A Delsarte–Yudin test of the vectors with 3 nonzero entries ±1 in 7 dimensions as a ground state of 1/r on S⁶

N = 280 classical particles lie on the unit sphere in ℝ⁷, and r is the chord between two. The energy E sums 1/r over all 39060 pairs, and E₀ is its minimum. The candidate is the vectors in ℝ⁷ with 3 entries ±1 and any others 0, normalized.

Bounds are rounded outwards (lower ones down, upper ones up). Unlike other decimals, differences from a bound (also as percentages) use its printed value, and shares of the slack are rounded so that they add up.

A vector that shares j nonzero positions with a given one, i of them with the opposite sign, can be chosen in C(3, j) C(j, i) C(4, 3 − j) 2^(3 − j) ways, and the inner product is (j − 2i)/3.

With t = x·y = 1 − r²/2, a pair has f(t) = 1/(2 − 2t)^(1/2). The zonal polynomials of S⁶ are P₁ = t, P₂ = (7t² − 1)/6, P₃ = (3t³ − t)/2, P₄ = (33t⁴ − 18t² + 1)/16, P₅ = (143t⁵ − 110t³ + 15t)/48, P₆ = (143t⁶ − 143t⁴ + 33t² − 1)/32, P₇ = (221t⁷ − 273t⁵ + 91t³ − 7t)/32, … Decimals are calculated from unrounded values, and then rounded.
t | partners n | f | P₂ | P₃ | P₄ | P₅
−1 | 1 | 0.5 | 1 | −1 | 1 | −1
−2/3 | 24 | 0.5477226 | 19/54 | −1/9 | −13/432 | 457/5832
−1/3 | 75 | 0.6123724 | −1/27 | 1/9 | −1/27 | −23/729
0 | 80 | 0.7071068 | −1/6 | 0 | 1/16 | 0
1/3 | 75 | 0.8660254 | −1/27 | −1/9 | −1/27 | 23/729
2/3 | 24 | 1.224745 | 19/54 | 1/9 | −13/432 | −457/5832
So E/N = ½ Σ n f = 105.2438. The candidate's structure factors S_k = 1 + Σ n P_k are S₁ = 0, S₂ = 0, S₃ = 0, S₄ = 0, S₅ = 0, S₆ = 130/81, S₇ = 0, S₈ = 2465/2187, so it's a 5-design. Any configuration's S_k are sums of squares, and for h = Σ c_k P_k,
2E/N = 280c₀ − h(1) + Σ n (f − h) + Σ_(k≥1) c_k S_k.
A bound needs h ≤ f and c₁, c₂, … ≥ 0.

In an ideal 7-design, the 279 partners would have Σt = −1, Σt² = 39, Σt³ = −1, Σt⁴ = 37/3, Σt⁵ = −1, Σt⁶ = 167/33, Σt⁷ = −1. Gauss quadrature puts them at the roots of 99t⁴ + 33t³ − 45t² − 9t + 2, that is at −0.733, −0.3333, 0.1393, 0.5937, with weights 18.89, 93.46, 120.91, 45.74. Let h touch f nearby. The divided differences of f at −3/4, −3/4, −1/3, −1/3, 1/5, 1/5, 3/5, 3/5 start, order by order, with 0.5345225, 0.1527207, 0.08188602, 0.05000028, 0.05061457, 0.05426414, 0.1111552, 0.2394062.
Newton's products expand as
t + 3/4 = 3/4 + P₁
(t + 3/4)² = 79/112 + (3/2) P₁ + (6/7) P₂
(t + 3/4)²(t + 1/3) = 151/336 + (67/48) P₁ + (11/7) P₂ + (2/3) P₃
(t + 3/4)²(t + 1/3)² = 22/63 + (91/72) P₁ + (3515/1848) P₂ + (13/9) P₃ + (16/33) P₄
(t + 3/4)²(t + 1/3)²(t − 1/5) = 31/280 + (6167/11880) P₁ + (2027/1848) P₂ + (18809/14040) P₃ + (472/495) P₄ + (48/143) P₅
(t + 3/4)²(t + 1/3)²(t − 1/5)² = 5407/103950 + (1861/7425) P₁ + (8873/15015) P₂ + (15419/17550) P₃ + (6649/7425) P₄ + (424/715) P₅ + (32/143) P₆
(t + 3/4)²(t + 1/3)²(t − 1/5)²(t − 3/5) = 2389/519750 + (31807/965250) P₁ + (4999/50050) P₂ + (18253/87750) P₃ + (11113/37125) P₄ + (62561/182325) P₅ + (112/429) P₆ + (32/221) P₇
So h = 0.7598572 + 0.4732308 P₁ + 0.3941501 P₂ + 0.3265971 P₃ + 0.2474852 P₄ + 0.1662776 P₅ + 0.0873762 P₆ + 0.03466515 P₇. The slack f − h = (t + 3/4)²(t + 1/3)²(t − 1/5)²(t − 3/5)² f⁽⁸⁾(ξ)/40320 is nonnegative, like every derivative of f. Hence E₀/N ≥ (280c₀ − h(1))/2 ≈ (280 × 0.7598572 − 2.489639)/2, and
105.135 ≤ E₀/N ≤ 105.244.

These bounds differ by 0.109, which is 10% of the 1.04 saved over random positions. Of the slack, 5.5% comes from t = −1, 1.4% from t = −2/3, 7.5% from t = 0, 7.6% from t = 1/3, 13.5% from t = 2/3 and 64.5% from S₆.

Lower degrees give 98.4 (degree 1, contacts at −0.004), 101.6 (degree 2, contacts at −1, 0.137), 104.0 (degree 3, contacts at −0.385, 0.363), 104.62 (degree 4, contacts at −1, −0.253, 0.44), 105.00 (degree 5, contacts at −0.591, −0.03, 0.535) and 105.09 (degree 6).